A particle in a wavy disc with the harmonics 4 and 6

A hard wall follows (1.25ρ cos t, ρ sin t), with ρ = 1 − 0.1 cos 4t + 0.02 cos 6t. Bound the lowest eigenvalue λ of the continuum −∇² inside.

Bounds, including those on the sums u and v, are rounded outwards (lower ones down, upper ones up). Percentages come from the printed bounds.

The area is 1.2565π, so Faber–Krahn gives λ ≥ 4.602. In polar coordinates, these two sums solve −∇²ψ = k²ψ exactly, for k = 2.17 and 2.28:

u = J₀(2.17r) + 0.44 J₂(2.17r) cos 2θ − 2 J₄(2.17r) cos 4θ + 4.8 J₆(2.17r) cos 6θ
v = J₀(2.28r) + 0.47 J₂(2.28r) cos 2θ − 1.6 J₄(2.28r) cos 4θ + 3.6 J₆(2.28r) cos 6θ

Along the part of the wall that symmetry doesn't repeat, with each term rounded to three decimals and left out if that gives zero:

t | r, θ | u on the wall | v on the wall
0° | 1.150, 0.0° | −0.046 + 0.196 − 0.147 + 0.020 = 0.023 | −0.107 + 0.217 − 0.138 + 0.020 = −0.008
7.5° | 1.156, 6.0° | −0.052 + 0.192 − 0.136 + 0.017 = 0.021 | −0.113 + 0.213 − 0.128 + 0.016 = −0.012
15° | 1.173, 12.1° | −0.071 + 0.181 − 0.104 + 0.007 = 0.013 | −0.131 + 0.200 − 0.098 + 0.007 = −0.022
22.5° | 1.199, 18.3° | −0.098 + 0.162 − 0.048 − 0.009 = 0.007 | −0.158 + 0.178 − 0.045 − 0.009 = −0.034
30° | 1.228, 24.8° | −0.127 + 0.133 + 0.029 − 0.025 = 0.010 | −0.185 + 0.146 + 0.027 − 0.024 = −0.036
37.5° | 1.248, 31.5° | −0.146 + 0.094 + 0.113 − 0.031 = 0.030 | −0.203 + 0.102 + 0.106 − 0.030 = −0.025
45° | 1.245, 38.7° | −0.143 + 0.045 + 0.172 − 0.019 = 0.055 | −0.201 + 0.050 + 0.161 − 0.019 = −0.009
52.5° | 1.210, 46.2° | −0.109 − 0.008 + 0.173 + 0.003 = 0.059 | −0.168 − 0.009 + 0.162 + 0.003 = −0.012
60° | 1.143, 54.2° | −0.038 − 0.061 + 0.115 + 0.016 = 0.032 | −0.099 − 0.068 + 0.108 + 0.016 = −0.043
67.5° | 1.055, 62.6° | 0.061 − 0.105 + 0.037 + 0.012 = 0.005 | −0.117 + 0.035 + 0.012 = −0.070
75° | 0.968, 71.5° | 0.167 − 0.132 − 0.022 + 0.003 = 0.016 | 0.107 − 0.149 − 0.021 + 0.003 = −0.060
82.5° | 0.904, 80.7° | 0.247 − 0.143 − 0.050 − 0.003 = 0.051 | 0.189 − 0.163 − 0.048 − 0.003 = −0.025
90° | 0.880, 90.0° | 0.276 − 0.146 − 0.058 − 0.004 = 0.068 | 0.220 − 0.167 − 0.055 − 0.004 = −0.006

A fine grid with a bound on the second derivative proves u ≥ 0.0037 and v ≤ −0.0056 on the whole wall. As v(0) = 1, a nodal domain of v lies inside, so λ ≤ 2.28² = 5.1984. If u were negative somewhere inside, that nodal domain would have the level 2.17², and so by Faber–Krahn an area of at least 1.228π. For r ≤ 0.2, |Jₘ(x)| ≤ (x/2)ᵐ/m! gives u ≥ J₀(0.434) − 0.011 > 0. The remaining area 1.2165π is too small. So u is positive, and by Barta λ ≥ 2.17² = 4.7089. Linear programs for the coefficients, which must leave a margin for the gaps in the grid, give:

highest order | lower | upper | gap/upper | time
0 | 3.69 | 7.47 | 51% | 0.1 s
2 | 3.89 | 5.90 | 34% | 0.2 s
4 | 4.69 | 5.18 | 9.5% | 0.2 s
8 | 4.84 | 5.04 | 4.0% | 0.3 s
14 | 4.909 | 4.969 | 1.2% | 0.6 s
22 | 4.930 | 4.948 | 0.36% | 1.0 s
34 | 4.933 | 4.945 | 0.24% | 1.5 s

The best lower bound, 4.933, beats Faber–Krahn by 7.2%.